Forces and potentials from energy bounds for ¹Ag, ³B₃u and ¹B₃u in He₂H₂⁴⁺ (square, R = 1.5 bohr)

Two electrons move in the continuum around fixed nuclei: He(1), H(1), He(2) and H(2) go round a square of side R, where R = 1.5. In atomic units Ĥ = h₁ + h₂ + 1/r₁₂, with h = −∇²/2 − 2/r_He(1) − 1/r_H(1) − 2/r_He(2) − 1/r_H(2). Energies omit the nuclear repulsion, 4·2/1.5 + 1/2.1213 + 4/2.1213 ≈ 7.690. The point group is D2h, with He(1) at (1.06, 0, 0), H(1) at (0, 1.06, 0), He(2) at (−1.06, 0, 0) and H(2) at (0, −1.06, 0). In each of the sectors ¹Ag (totally symmetric), ³B₃u (transforming like x) and ¹B₃u, the levels are E₀ ≤ E₁ ≤ …, with each multiplet counted once. What does an enclosure of E₀ prove about the exact state?

Bounds are rounded outwards (lower ones and ρ down, upper ones up), and the factor 2λ + 2c − s is rounded up. Relative widths come from the printed numbers.

Certified lower bounds on the levels of h include −4.612 (1ag), −4.072 (1b₃u), −2.629 (2ag) and −1.730 (2b₃u). Their sums bound the levels of Ĥ, as the repulsion is positive. Bazley's projection, 1/r₁₂ ≥ (Q r₁₂ Q)⁻¹ with Q spanned by the pairs of 36 orbitals, restores part of it:

sector | some low configurations without repulsion | Bazley's E₀ ≥ | Bazley's E₁ ≥
¹Ag | (1ag)² −9.224, (1b₃u)² −8.144, 1ag 2ag −7.241 | −8.461 | −7.319
³B₃u | 1ag 1b₃u −8.684, 1b₃u 2ag −6.701, 1ag 2b₃u −6.342 | −8.153 | −6.152
¹B₃u | 1ag 1b₃u −8.684, 1b₃u 2ag −6.701, 1ag 2b₃u −6.342 | −7.641 | −5.966

A normalized ψ of K correlated Gaussians has λ = ⟨Ĥ⟩ and r = (Ĥ − λ)ψ. Even with half its kinetic energy, h is certified to stay above −7. So with T the electrons' kinetic energy and any s > 0, Ĥ + c ≥ (T + s)/2 for c = 14 + s/2. Given ρ ≤ E₁ and μ ≥ ⟨r|(Ĥ + c)⁻¹|r⟩, the weighted Temple inequality bounds λ − E₀ by ε = μ(ρ + c)/(ρ − λ). Where Bazley's bound on E₀ is closer, ε is the distance to that. The part χ of ψ orthogonal to the exact state lies above ρ and has ⟨χ|Ĥ − E₀|χ⟩ ≤ ε, so ‖χ‖² ≤ b = ε/(ρ − λ) and ⟨χ|T|χ⟩ ≤ τ = 2ε + (2λ + 2c − s)b. By hydrogen's inequality ⟨χ|1/r|χ⟩ ≤ ‖χ‖‖∇χ‖, its 1/r₁₂ is at most √(bτ), and its Σ1/r over both electrons twice that. For an operator A ≥ 0, √⟨A⟩ obeys the triangle inequality, so the exact mean lies between the two values (√⟨ψ|A|ψ⟩ ± √⟨χ|A|χ⟩)², once the larger is divided by 1 − b. Each step is rounded outwards, with μ covering the rounding of λ, and each ± has one more unit in its last digit for the rounding of the root before it.

¹Ag has ρ = −7.319, s = 2 and c = 15. Some smaller bases give:

K | λ | μ | ε | b | τ | √(T in ψ) ± √τ | exact T
16 | −8.4330 | 0.00823 | 0.0280 | 0.0252 | 0.337 | 1.804 ± 0.582 | [1.4, 5.9]
32 | −8.43569 | 0.00137 | 0.00943 | 0.00845 | 0.113 | 1.805 ± 0.338 | [2.1, 4.7]
64 | −8.436173 | 0.000126 | 0.000867 | 0.000777 | 0.0104 | 1.805 ± 0.103 | [2.89, 3.65]

At K = 128 (51 s), λ = −8.4362162 and μ = 1.16×10⁻⁵. Rounding up, ε = 0.0000798, b = 0.0000798/1.1172162 = 7.15×10⁻⁵, τ = 2·0.0000798 + 11.13·7.15×10⁻⁵ = 0.000956 and √(bτ) = 0.000262.

A | mean in ψ | its root ± √(bound in χ) | exact mean | relative width
T | 3.25798 | 1.8050 ± 0.0311 | [3.14, 3.38] | 7.4%
1/r₁₂ | 0.68710 | 0.8289 ± 0.0163 | [0.660, 0.715] | 8.0%
Σ1/r_He(1) | 2.31719 | 1.5222 ± 0.0230 | [2.24, 2.39] | 6.5%
Σ1/r_H(1) | 1.55627 | 1.2475 ± 0.0230 | [1.49, 1.62] | 8.4%

³B₃u has ρ = −6.152, s = 2 and c = 15. Some smaller bases give:

K | λ | μ | ε | b | τ | √(T in ψ) ± √τ | exact T
16 | −8.1454 | 0.00324 | 0.0076 | 0.00382 | 0.0600 | 2.059 ± 0.246 | [3.2, 5.4]
32 | −8.14662 | 0.000442 | 0.00197 | 0.000988 | 0.0156 | 2.059 ± 0.126 | [3.7, 4.8]
64 | −8.146776 | 4.26×10⁻⁵ | 0.000189 | 9.48×10⁻⁵ | 0.00149 | 2.0589 ± 0.0388 | [4.08, 4.41]

At K = 128 (53 s), λ = −8.1467897 and μ = 4.64×10⁻⁶. Rounding up, ε = 0.0000206, b = 0.0000206/1.9947897 = 1.04×10⁻⁵, τ = 2·0.0000206 + 11.71·1.04×10⁻⁵ = 0.000163 and √(bτ) = 4.12×10⁻⁵.

A | mean in ψ | its root ± √(bound in χ) | exact mean | relative width
T | 4.23906 | 2.0589 ± 0.0129 | [4.18, 4.30] | 2.8%
1/r₁₂ | 0.522629 | 0.72293 ± 0.00643 | [0.513, 0.532] | 3.6%
Σ1/r_He(1) | 2.510967 | 1.58460 ± 0.00909 | [2.482, 2.540] | 2.3%
Σ1/r_H(1) | 1.432304 | 1.19679 ± 0.00909 | [1.410, 1.455] | 3.1%

¹B₃u has ρ = −5.966, s = 5 and c = 16.5. Some smaller bases give:

K | λ | μ | ε | b | τ | √(T in ψ) ± √τ | exact T
16 | −7.5669 | 0.00687 | 0.0453 | 0.0283 | 0.455 | 1.881 ± 0.676 | [1.4, 6.8]
32 | −7.56983 | 0.000987 | 0.00649 | 0.00405 | 0.0652 | 1.881 ± 0.257 | [2.6, 4.6]
64 | −7.570224 | 0.000111 | 0.000729 | 0.000455 | 0.00731 | 1.8815 ± 0.0856 | [3.22, 3.88]

At K = 128 (47 s), λ = −7.5702657 and μ = 1.09×10⁻⁵. Rounding up, ε = 0.0000716, b = 0.0000716/1.6042657 = 4.47×10⁻⁵, τ = 2·0.0000716 + 12.86·4.47×10⁻⁵ = 0.000719 and √(bτ) = 0.000180.

A | mean in ψ | its root ± √(bound in χ) | exact mean | relative width
T | 3.54024 | 1.8816 ± 0.0270 | [3.43, 3.65] | 6.2%
1/r₁₂ | 0.99244 | 0.9962 ± 0.0136 | [0.965, 1.020] | 5.5%
Σ1/r_He(1) | 2.27846 | 1.5095 ± 0.0191 | [2.22, 2.34] | 5.3%
Σ1/r_H(1) | 1.49456 | 1.2225 ± 0.0191 | [1.448, 1.542] | 6.3%

The total energy E is E₀ ∈ [λ − ε, λ] plus the centres' own [7.6903, 7.6904]. The virial theorem gives the force on a uniform stretch, −R dE/dR = E + ⟨T⟩:

state | E | E + ⟨T⟩ | dE/dR | the frame tends to
¹Ag | [−0.7460, −0.7458] | [2.3940, 2.6342] | [−1.76, −1.59] | expand
³B₃u | [−0.4566, −0.4563] | [3.7234, 3.8437] | [−2.563, −2.482] | expand
¹B₃u | [0.1199, 0.1202] | [3.5499, 3.7702] | [−2.52, −2.36] | expand

The exact means are ordered (with chains of overlapping ones in braces) as follows.
T: ¹Ag < ¹B₃u < ³B₃u
1/r₁₂: ³B₃u < ¹Ag < ¹B₃u
Σ1/r_He(1): {¹B₃u, ¹Ag} < ³B₃u
Σ1/r_H(1): {³B₃u, ¹B₃u, ¹Ag}, where ³B₃u lies below ¹Ag